The saturation field of the two-orbital Hubbard model on the simple cubic lattice

Spin-½ electrons move on an infinite three-dimensional lattice. Each site i also has a second orbital, labelled i′. The bond vectors, in the lattice basis, are (1,0,0), (0,1,0), (0,0,1). Each site has six bonds.

  H = Σ_bonds [−t T_ij − t′ T_i′j′] + Σ_sites [U d_i + U₂ d_i′ + U′ n_i n_i′],

with T_ij = Σ_σ (c†_iσ c_jσ + h.c.), n_i = n_i↑ + n_i↓ and d_i = n_i↑ n_i↓. Here t = 1, t′ = 0.5, U = 8, U₂ = 8 and U′ = 8. There are n = 2 electrons per site. A field adds −ω times the total Sᶻ. What is the least ω = ω_c at which the state with all spins up is a ground state?

Bounds are rounded outwards (lower ones down, upper ones up), and Lanczos's values of Δ up. Percentages come from the printed bounds.

A lower bound on ω_c. The polarized state cannot hop, and is an eigenstate of H with energy 8 per site. If one flipped spin changes H by Δ, a dilute gas of them wins for ω < −Δ. Apply S⁻_i, summed over the cells R with phase exp(ik·R) at k = (π, π, π). Lanczos's recursion from this state has the diagonal elements 0, 8, 8, 8, 8 and squared couplings 24, 36, 340/9, 308/9. Two vectors give Δ = 4 − √(16 + 24) ≤ −2.3245, and further ones −3.0699, −3.4294 and −3.6111.
A larger basis has every configuration, up to translation, that H reaches in a few steps from a flip within one site. With 100 of them, the lowest Δ is about −0.190 at k = (0, 0, 0), −0.485 at (0, 0, π/2), −0.942 at (0, 0, π), −1.497 at (0, π, π/2), −2.000 at (0, π, π), −2.332 at (2π/3, 2π/3, 2π/3) and −3.070 at (π, π, π). At k = (π, π, π) the proved bounds are:
steps | configurations | ω_c is at least
1 | 28 | 2.3245
2 | 100 | 3.0699
3 | 252 | 3.4322
4 | 516 | 3.6251
The flip can also fall apart. A hole at k = (π, π, π) changes H by at most −14.0000, and a distant down electron at k = (0, 0, 0) by at most 10.0000, so ω_c ≥ 4, which is better.

An upper bound. Spread the terms of one cell of H − ωSᶻ − μ Σ (n_i + n_i′) over equivalent places in a cluster operator h. The whole is then a positive sum of symmetric copies of h, so if all spins up is lowest in each, it is an exact ground state. The table has the least ω for which this was proved, with each type of term's total shared equally and with the shares optimized. Sites are named by position, so 100 is the site at (1,0,0).
row | sites | bonds | equal weights | optimized | excess over 4 | seconds
(a) | 000 001 | 1 | 8.650 | 8.650 | 116% | <0.1
(b) | 000 001 010 | 2 | 8.589 | 7.545 | 89% | 0.5
(c) | 000 001 010 011 | 4 | 7.031 | 7.031 | 76% | 8
(d) | 000 001 010 100 | 3 | 9.361 | 6.929 | 73% | 16

Row (a), with sites numbered from 1 as listed, has bonds 12. At ω = 8.65 and μ = 10, take
  h = −3 T_12 − 1.5 T_1′2′ + 8(d_1 + d_2)/2 + 8(d_1′ + d_2′)/2 + 8(n_1 n_1′ + n_2 n_2′)/2 − 10(n_1 + n_2)/2 − 10(n_1′ + n_2′)/2 − 8.65(Sᶻ_1 + Sᶻ_2)/2 − 8.65(Sᶻ_1′ + Sᶻ_2′)/2.
All spins up has −20.65. With Sᶻ lower by ½, 1, 3/2, … the lowest levels exceed that by about 0.16, 0.0004, 1.17, 2.23, 5.49, 8.65, 13.14, 17.30. So ω_c ≤ 8.65.

Row (b) has bonds 12 13. At ω = 7.55 and μ = 13.333, take
  h = −3(T_12 + T_13)/2 − 1.5(T_1′2′ + T_1′3′)/2 + 5.772 d_1 + 2.228(d_2 + d_3)/2 + 2.667 d_1′ + 5.333(d_2′ + d_3′)/2 + 1.89 n_1 n_1′ + 6.11(n_2 n_2′ + n_3 n_3′)/2 − 5.221 n_1 − 8.112(n_2 + n_3)/2 − 4.444 n_1′ − 8.889(n_2′ + n_3′)/2 − 3.774 Sᶻ_1 − 3.776(Sᶻ_2 + Sᶻ_3)/2 − 2.517 Sᶻ_1′ − 5.033(Sᶻ_2′ + Sᶻ_3′)/2.
All spins up has −26.216. The levels exceed that by about 0.01, 0.002, 0.39, 0.38, 1.05, 1.90, 3.67, 5.41, 7.32, 9.28, 12.73, 15.10. So ω_c ≤ 7.55. The table's 7.545 has a separate certificate, not shown, with less rounded coefficients.

Row (c) has bonds 12 13 24 34. At ω = 7.04 and μ = 12.5, take
  h = −3(T_12 + T_13 + T_24 + T_34)/4 − 1.5(T_1′2′ + T_1′3′ + T_2′4′ + T_3′4′)/4 + 8(d_1 + d_2 + d_3 + d_4)/4 + 8(d_1′ + d_2′ + d_3′ + d_4′)/4 + 8(n_1 n_1′ + n_2 n_2′ + n_3 n_3′ + n_4 n_4′)/4 − 12.5(n_1 + n_2 + n_3 + n_4)/4 − 12.5(n_1′ + n_2′ + n_3′ + n_4′)/4 − 7.04(Sᶻ_1 + Sᶻ_2 + Sᶻ_3 + Sᶻ_4)/4 − 7.04(Sᶻ_1′ + Sᶻ_2′ + Sᶻ_3′ + Sᶻ_4′)/4.
All spins up has −24.04. The levels exceed that by about 0.26, 0.002, 0.70, 1.00, 2.13, 2.67, 3.83, 4.27, 5.59, 6.19, 7.41, 8.04, 9.50, 10.56, 12.58, 14.08. So ω_c ≤ 7.04. The table's 7.031 has a separate certificate.

Row (d) has bonds 12 13 14. At ω = 6.93 and μ = 12.5, take
  h = −3(T_12 + T_13 + T_14)/3 − 1.5(T_1′2′ + T_1′3′ + T_1′4′)/3 + 5.464 d_1 + 2.536(d_2 + d_3 + d_4)/3 + 2 d_1′ + 6(d_2′ + d_3′ + d_4′)/3 + 1.183 n_1 n_1′ + 6.817(n_2 n_2′ + n_3 n_3′ + n_4 n_4′)/3 − 4.04 n_1 − 8.46(n_2 + n_3 + n_4)/3 − 3.077 n_1′ − 9.423(n_2′ + n_3′ + n_4′)/3 − 3.465 Sᶻ_1 − 3.465(Sᶻ_2 + Sᶻ_3 + Sᶻ_4)/3 − 1.709 Sᶻ_1′ − 5.221(Sᶻ_2′ + Sᶻ_3′ + Sᶻ_4′)/3.
All spins up has −23.93. The levels exceed that by about 0.16, 0.0005, 0.25, 0.14, 0.51, 0.32, 0.72, 1.43, 2.79, 3.84, 5.17, 6.28, 7.68, 9.00, 12.33, 13.86. So ω_c ≤ 6.93. The table's 6.929 has a separate certificate.

Row (d) is best, and equal weights reach only 7.031. Result: 4 ≤ ω_c ≤ 6.929. So no larger complex can lie more than 2.929 per flip below the best of the trial states. The upper bound comes from the separate certificate for row (d).